An electron and a repulsive charge in a 135° sector: Temple and Lehmann bounds

In effective atomic units, H = −½∇² + 1/r acts in the 2D continuum region r < 8, 0 < φ < 3π/4, with ψ = 0 at r = 8 and ψ = 0 on the flat part of the boundary. The wave function is regular at r = 0. Enclose E, the lowest level with the angular factor sin(4φ/3). Levels are counted within that sector.

Bounds, including intermediate ones, are rounded outwards (lower ones down, upper ones up). Gaps and percentages come from the printed numbers.

If E < ρ ≤ E₂, the second level, then (H − E)(H − ρ) ≥ 0. That gives Temple's E ≥ ⟨H⟩ − variance/(ρ − ⟨H⟩) whenever ⟨H⟩ < ρ. Since 1/r ≥ 0.125, and the second level without it is at least 0.4383, E₂ ≥ 0.5633. Rounding down, take ρ = 0.56.

The angular factor is an eigenfunction of the angular Laplacian with eigenvalue −16/9. Put r = 8x and write the radial function as r^(4/3) f(x). On 0 < x < 1,
  Hf = [−3x f″ − 11f′ + 48f]/(384x).
The measure is x^(11/3) dx, and f needs f(1) = 0. The first three basis functions are
  f₁ = 1 − x,  Hf₁ = (59/384)/x − 1/8
  f₂ = x − x²,  Hf₂ = −(11/384)/x + 19/96 − (1/8)x
  f₃ = x² − x³,  Hf₃ = −7/96 + (33/128)x − (1/8)x²
i, j | ⟨fᵢ, fⱼ⟩ | ⟨fᵢ, Hfⱼ⟩ | ⟨Hfᵢ, Hfⱼ⟩
1, 1 | 27/2380 | 1425/335104 | 52229/30277632
1, 2 | 27/3910 | 381/152320 | 494107/514719744
2, 2 | 27/5980 | 5991/3503360 | 25261/33423360
1, 3 | 27/5980 | 1623/1000960 | 420383/643399680
2, 3 | 27/8671 | 16041/13012480 | 170209/269058048
3, 3 | 27/12064 | 10671/11098880 | 3022387/4996792320

Alone, f₁ has ⟨H⟩ = 2375/6336 ≈ 0.3748 and variance 0.01155. Subtracting 0.01155/0.1852 ≈ 0.0624 gives E ≥ 0.3124.
The 2×2 secular equation ε² − 1.146405ε + 0.2870687 ≈ 0 has roots 0.36951 and 0.77690 (rounded up), so E ≤ 0.36951. Lehmann's vector, which maximizes the Temple bound, is near
  f = 3f₁ + f₂ = 3 − 2x − x²,
  Hf = (83/192)/x − 17/96 − (1/8)x,
with ⟨H⟩ ≈ 0.3714 and variance 0.010913. Subtracting 0.010913/0.1886 ≈ 0.0579 gives E ≥ 0.3135.
The 3×3 secular equation ε³ − 2.5371573ε² + 1.8739721ε − 0.39393527 ≈ 0 has roots 0.36340, 0.77499 and 1.3988 (rounded up), so E ≤ 0.36340. Lehmann's vector is near
  f = 4f₂ − 3f₃ = 4x − 7x² + 3x³,
  Hf = −(11/96)/x + 97/96 − (163/128)x + (3/8)x²,
with ⟨H⟩ ≈ 0.36419 and variance 7.137e-4. Subtracting 7.137e-4/0.1958 ≈ 0.00365 gives E ≥ 0.36054.

More polynomials close the gap, which is given relative to Δ = E₂ − E ≈ 0.362:
functions | Ritz upper | Temple with Ritz's vector | Lehmann lower | gap/Δ | seconds
1 | 0.375 | 0.312 | 0.312 | 0.17 | 0.002
2 | 0.370 | 0.305 | 0.313 | 0.16 | 0.002
3 | 0.3634 | 0.3585 | 0.3608 | 0.0072 | 0.003
4 | 0.36302 | 0.36183 | 0.36249 | 0.0015 | 0.004
6 | 0.3629802 | 0.3629763 | 0.3629786 | 4.4e-6 | 0.01
8 | 0.36298008910 | 0.36298008610 | 0.36298008812 | 2.7e-9 | 0.01

The lower bound that each floor gives, with three functions (the last is min Hψ/ψ for a polynomial with one node):
floor | ρ | Lehmann
potential's minimum | 0.5633 | 0.36088
local energy | 0.724 | 0.36261
At ρ = 0.56, raising the lower bound from 0.3608 to 0.36298008812 closes 84% of the 3-function gap.

The sector's lowest level of H + gr² is concave in g, with slope ⟨r²⟩. Local-energy bounds put it above 0.3657540 at g = 0.0001, above 0.3601991 at g = −0.0001 and below 0.3629801 at g = 0. The two chords give 27.739 ≤ ⟨r²⟩ ≤ 27.810.